Free energy of the spin-½ Heisenberg antiferromagnet on the trilayer square lattice at T = 6

The infinite trilayer square lattice has sites A, B and C in each cell (x,y). The bonds are A–A(1,0), A–A(0,1), A–B, B–B(1,0), B–B(0,1), B–C, C–C(1,0), C–C(0,1) and their translates, where a bare letter means cell 0. Each site has Pauli matrices σ = (X, Y, Z), and H is the sum of σᵢ·σⱼ over bonds. Bound f = −T ln tr e^(−H/T) per site.

Bounds are rounded outwards (lower ones down, upper ones up). Gaps and their scale Δ come from the printed numbers, and Δ is rounded up.

Cover the lattice with copies of a tile of N sites. The product of their Gibbs states gives Nf ≤ −T ln tr e^(−H_tile/T) + ⟨cut bonds⟩ (Gibbs–Bogoliubov). For a lower bound, put bonds related by H's symmetries in one class, and divide each coupling in the tile by the share of its class that the tiles keep. H is then the mean of that tiling's symmetric images, and as f is concave in H, Nf is at least the scaled tile's free energy.

The tile 1 = A, 2 = B, 3 = C has these levels.
total spin 1/2: −4, 0
total spin 3/2: 2
The trace is 2e^(2/3) + 2 + 4e^(−1/3) ≈ 8.7616, and the cut bonds average zero, so f ≤ −4.3407. It lacks a class of bond, and so gives no lower bound.

The tile 1 = A(0,−1), 2 = B(0,−1), 3 = C(0,−1), 4 = A, 5 = B, 6 = C, repeated by (1,0) and (0,2), has these levels.
total spin 0: the characteristic polynomial has the factor E³ + 15E² + 27E − 51, and the levels are −12.518, −5, −3.611, −1, 1.128
total spin 1: the characteristic polynomial has the factor E⁴ + 10E³ − 8E² − 138E + 7, and the levels are −9.241, −2 − √17, −5, −4.296, −3, 0.051, 1, −2 + √17, 3.486
total spin 2: −3, 1 (×2), 3, 5
total spin 3: 7
With them unrounded, the trace is e^(2.09) + 3e^(1.54) + 3e^(1.02) + 4e^(5/6) + 3e^(0.72) + … ≈ 87.89, so f ≤ −4.4760. Scaling 1–4, 2–5, 3–6 by 4 makes the trace e^(6.14) + 3e^(3.85) + 3e^(3.38) + 3e^(2.91) + e^(1.46) + … ≈ 811.4, so f ≥ −6.6988.

These are the bounds from the most compact tiles found, with times that leave out that search.
N | bonds kept | f ≥ | f ≤ | time
3 | 2 of 8 | – | −4.3407 | 0.01 s
6 | 7 of 16 | −6.6988 | −4.4760 | 0.02 s
9 | 12 of 24 | −5.9615 | −4.5193 | 0.07 s
12 | 20 of 32 | −5.4603 | −4.6102 | 3 s

Now order the sites by y, then x, then letter. Give each a shield, a few earlier sites, and let h be its bonds to earlier sites. By strong subadditivity, f is at least the mean over sites of ⟨h⟩ − T[S(site and shield) − S(shield)]. Each term alone is at least −T ln λmax(R), where R is e^(−h/T) traced over the site.
A has the earlier neighbours A(−1,0), A(0,−1), and R has eigenvalues 2.000, 2.254 (×3). Its shield then grows by B(−1,0), B(0,−1), A(1,−1), B(1,−1).
B has the earlier neighbours A, B(−1,0), B(0,−1), and R has eigenvalues 2.094 (×4), 2.484 (×4). Its shield then grows by C(−1,0), B(1,−1), C(0,−1).
C has the earlier neighbours B, C(−1,0), C(0,−1), and R has eigenvalues 2.094 (×4), 2.484 (×4). Its shield then grows by C(1,−1), B(1,−1), C(2,−1).
So −2 ln(2.254 × 2.484 × 2.484) gives f ≥ −5.27. The Markov entropy decomposition instead minimizes that mean over density matrices that agree wherever their images under H's symmetries overlap, with shields grown to k sites. Its gap to the best tiling's f ≤ −4.6102 is given relative to Δ = 0.759, the most that the best lower bound lets f lie below −T ln 2.
k | unknown averages | f ≥ | gap/Δ | time
2 | 12 | −5.2601 | 86% | 0.4 s
3 | 17 | −5.1106 | 66% | 0.3 s
4 | 55 | −5.0067 | 52% | 0.7 s
5 | 179 | −4.9313 | 42% | 3 s
6 | 807 | −4.9176 | 41% | 21 s

These are some uncertified averages in the density matrices that attain those bounds, with a dash where none of them holds the sites.
average | k = 2 | k = 3 | k = 6
⟨XX⟩ on A, A(1,0) | −0.269 | −0.257 | −0.202
⟨XX⟩ on A, B | −0.277 | −0.235 | −0.204
⟨XX⟩ on B, B(1,0) | −0.280 | −0.258 | −0.206
⟨ZZ⟩ on A, B(−1,0) | 0.333 | 0.162 | 0.085
⟨ZZ⟩ on A(−1,0), A(0,−1) | 0.333 | 0.329 | 0.076
⟨ZZ⟩ on A(0,−1), B(−1,0) | – | −0.337 | −0.072
⟨ZZ⟩ on B(−1,0), B(0,−1) | 0.333 | 0.333 | 0.104

With translations as the only lattice symmetry, k = 5 gives −4.9870. For comparison, the high-temperature series −T ln 2 − 4T⁻¹ − (8/3)T⁻² + (16/3)T⁻³ is no bound. It is set beside the bounds on f here.
T | k = 5 ≥ | tiles ≤ | series
24 | −16.808 | −16.742 | −16.806
12 | −8.674 | −8.536 | −8.667
6 | −4.932 | −4.610 | −4.875
3 | −3.785 | −2.987 | −3.512
3/2 | −3.849 | −2.574 | −3.311